8 repelling beads joined by 9 springs

Classical beads a to h move in three dimensions. Each of the springs ab, bc, cd, ch, de, dh, ef, eh, fg has the energy r²/2, and each of the 28 pairs of beads adds 1/r, r being their distance. Springs can cross. Enclose the lowest energy E₀.

Bounds are rounded outwards (lower ones down, upper ones up), the best c down, and energies in other dimensions up. Gaps come from the printed bounds.

For any w > 0, 1/r ≥ m(w) − wr²/2 with m = (3/2)w^(1/3), and equality at w = 1/r³. Giving each pair a weight w leaves Σ m(w) plus a quadratic form in the positions, with the matrix Ω = L − L(w), where L is the springs' graph Laplacian and L(w) that of the weights. So Ω ⪰ 0 proves E₀ ≥ Σ m(w).

Equal weights. The degrees are 1, 2, 3, 3, 3, 2, 1, 3, and det(λ − L) = λ(λ − 2)(λ − 4)(λ² − 4λ + 1)(λ³ − 8λ² + 17λ − 8). Its lowest nonzero root, 0.26795, must cover the eigenvalue 8w of L(w), so w = 0.03349 (rounded down) and E₀ ≥ 13.53.

Paths. There are 9, 7, 6, 3, 2, 1 pairs at graph distances D = 1, 2, 3, 4, 5, 6. Try w = c/D³. By Cauchy–Schwarz a pair's r² is at most D times the sum of r² along a shortest path, so it loads each spring there by c/D², shared equally among such paths. The loads, divided by c, are
bc ef: 1 + 3/4 + 3/9 + 2/16 + 2/25 + 1/36 = 2.3161
cd ch de eh: 1 + (3/2)/4 + 2/9 + (3/2)/16 + 1/25 + (1/2)/36 = 1.7449
ab fg: 1 + 1/4 + 2/9 + 1/16 + 1/25 + 1/36 = 1.6025
dh: 1
Loads up to 1 keep Ω ⪰ 0, so c ≈ 0.4318. The unrounded c gives m ≈ 1.1337, 0.5669, 0.3779, 0.2834, 0.2267, 0.1890 and E₀ ≥ 17.93. Testing Ω directly allows c = 0.5133, for 18.99.

Free weights. E is convex in the Gram matrix of the beads, so its minimum in 7 dimensions is easy to find, and its unrounded distances give the best w, here rounded down.
pairs | D | r | w | m
ab fg | 1 | 1.150 | 0.658 | 1.304668
bc ef | 1 | 1.372 | 0.387 | 1.093104
cd ch de eh | 1 | 1.215 | 0.557 | 1.234174
dh | 1 | 0.902 | 1.36 | 1.661897
ac eg | 2 | 2.521 | 0.0623 | 0.594640
bd bh df fh | 2 | 2.541 | 0.0609 | 0.590152
ce | 2 | 2.257 | 0.087 | 0.664657
ad ah dg gh | 3 | 3.678 | 0.0201 | 0.407840
be cf | 3 | 3.629 | 0.0209 | 0.413181
ae cg | 4 | 4.778 | 0.00916 | 0.313851
bf | 4 | 5.000 | 0.00799 | 0.299875
af bg | 5 | 6.150 | 0.00429 | 0.243731
ag | 6 | 7.300 | 0.00257 | 0.205464
Ω has the diagonal 0.223, 0.8, 1.32, 0.364, 1.32, 0.8, 0.223, 0.364, and exact elimination finds only the positive pivots 0.223, 0.277, 0.334, 0.102, 0.170, 0.07, 0.0006. So E₀ ≥ 19.6869. Weights of 14 digits (<0.01 s) give 19.691959, and with the best of 150 descents in 3D,
19.691959 ≤ E₀ ≤ 19.691960.

Relative to the upper bound, the gap is 31% with equal weights, 8.9% with paths, 3.6% with the best c and under 0.0001% with free weights. The relaxed optimum spans 2 dimensions (numerically), with Σx² = 41.7, 0.407 along its principal axes. In a ground state the form ½ Σ Ω_ij x_i·x_j of the 14-digit weights can't exceed their gap, 1×10⁻⁶. Past its lowest 3, the eigenvalues of that Ω exceed 0.089, so the squared distances from a plane sum to at most 3×10⁻⁵. In 1D the best found is 20.280.